Counting the vibrational levels of ¹³⁸Ba²⁺–¹³²Xe

Let ρ = r/(3.5 Å) > 0 be the scaled separation in ¹³⁸Ba²⁺–¹³²Xe, and u = 1/ρ. Without rotation, in cm⁻¹,

H = −B d²/dρ² + V, B = 0.02041, V = −6370u⁴ + 6690u⁶ − 52660u⁸ + 83270u¹⁰ − 46290u¹² + 8940u¹⁴.

B belongs to the reduced mass 67.42 daltons. V was fitted to counterpoise-corrected CCSD(T) energies in a diffuse triple-zeta basis from 2.7 to 7.8 Å (rms error 0.5% of the depth), so its coefficients are not the true long-range constants. The rounded numbers define H, whose continuum starts at 0.

Bound the number N of negative eigenvalues, and the scattering length of this model. All claims are about this model, not about experiment.

Bounds on the scattering length, and figures marked "at least" or "at most", are rounded outwards (lower ones down, upper ones up).

The substitution ψ(ρ) = ρφ(u) turns ⟨H⟩/B into ∫(φ′² + qφ²)du, where bound states have φ(0) = 0, and

q = V/(Bu⁴) ≈ −312100 + 327800u² − 2580000u⁴ + 4080000u⁶ − 2268000u⁸ + 438000u¹⁰.

The long tail is now a finite well, since q ≥ 0 beyond u ≈ 1.23275. Bargmann's bound is the integral of u|q| over that well, about 237144.97 − 189242.24 + 1509138.34 − 2719853.49 + 1838152.75 − 449570.88 = 225769.45, so N ≤ 225769.

The curve Au⁶ − Cu⁴ is solvable at zero energy, by u·exp(−√(A/B)u²/2) times Laguerre polynomials, and gains a level each time C/√(AB) passes 3, 7, 11, …. It lies under V for A = 8300 and C = 14870, as 8500 − 1610u² − 52660u⁴ + 83270u⁶ − 46290u⁸ + 8940u¹⁰ ≥ 0. Then C/√(AB) = 1142.48, so N ≤ 285.

By Sturm's oscillation theorem, N is the number of nodes of the solution of φ″ = qφ that decays into the repulsive wall; it need not vanish at u = 0. Enclose q between staircases and integrate from a point beyond which q ≥ 0. The higher staircase, started with φ = 0, raises H and can only lose nodes. The lower one, started with φ′ = 0, can only gain them. On 8 steps of 0.16, with the phase 0.16√(−q) of each step in units of π:

u | q at most | phase | nodes so far | q at least | phase | nodes so far
1.28 to 1.12 | 71000 | – | 0 | −163000 | 20.56 | 21
1.12 to 0.96 | −162000 | 20.50 | 20 | −353000 | 30.26 | 51
0.96 to 0.8 | −352000 | 30.22 | 50 | −424000 | 33.16 | 84
0.8 to 0.64 | −389000 | 31.76 | 82 | −424000 | 33.16 | 117
0.64 to 0.48 | −329000 | 29.21 | 111 | −390000 | 31.81 | 149
0.48 to 0.32 | −301000 | 27.94 | 139 | −330000 | 29.26 | 178
0.32 to 0.16 | −300000 | 27.90 | 167 | −306000 | 28.17 | 206
0.16 to 0 | −305000 | 28.13 | 195 | −313000 | 28.49 | 235

These staircases give 195 ≤ N ≤ 235. Once the two counts agree, no level crosses zero between the staircases, and the scattering length −3.5φ′(0)/φ(0) Å lies between theirs. Starting from u = 1.3:

steps | N | scattering length (Å) | time
16 | 206 to 226 | no bound | 100 ms
64 | 213 to 218 | no bound | 400 ms
256 | 215 to 217 | no bound | 50 ms
1024 | 215 to 216 | no bound | 200 ms
4096 | 216 | [3937, 9174] | 800 ms
16384 | 216 | [5101, 6214] | 3.1 s
65536 | 216 | [5474, 5749] | 12 s

So ¹³⁸Ba²⁺–¹³²Xe has exactly 216 vibrational levels in this model. Bargmann's integral is 1050 times that, and the solvable curve has 69 too many. The semiclassical count, the integer part of ∫√(−q)du/π + 1/4 = 216.107, is right. Gribakin and Flambaum's estimate of the length is −1955.31 tan 215.6067943π = 5608 Å, which is not excluded. Some other isotopes, with 65536 steps:

pair | B | semiclassical | N | scattering length (Å)
¹³⁷Ba²⁺–¹²⁹Xe | 0.02073 | 214.43 | 214 | [391, 422]
¹³⁸Ba²⁺–¹²⁹Xe | 0.02065 | 214.85 | 214 | [−3850, −3708]
¹³⁶Ba²⁺–¹³¹Xe | 0.02064 | 214.90 | 214 | [−6190, −5877]
¹³⁸Ba²⁺–¹³¹Xe | 0.02049 | 215.68 | 215 | [−1303, −1260]

Gaps and ratios use the printed bounds unless stated. Intermediate decimals and uncertified values are each rounded from full precision.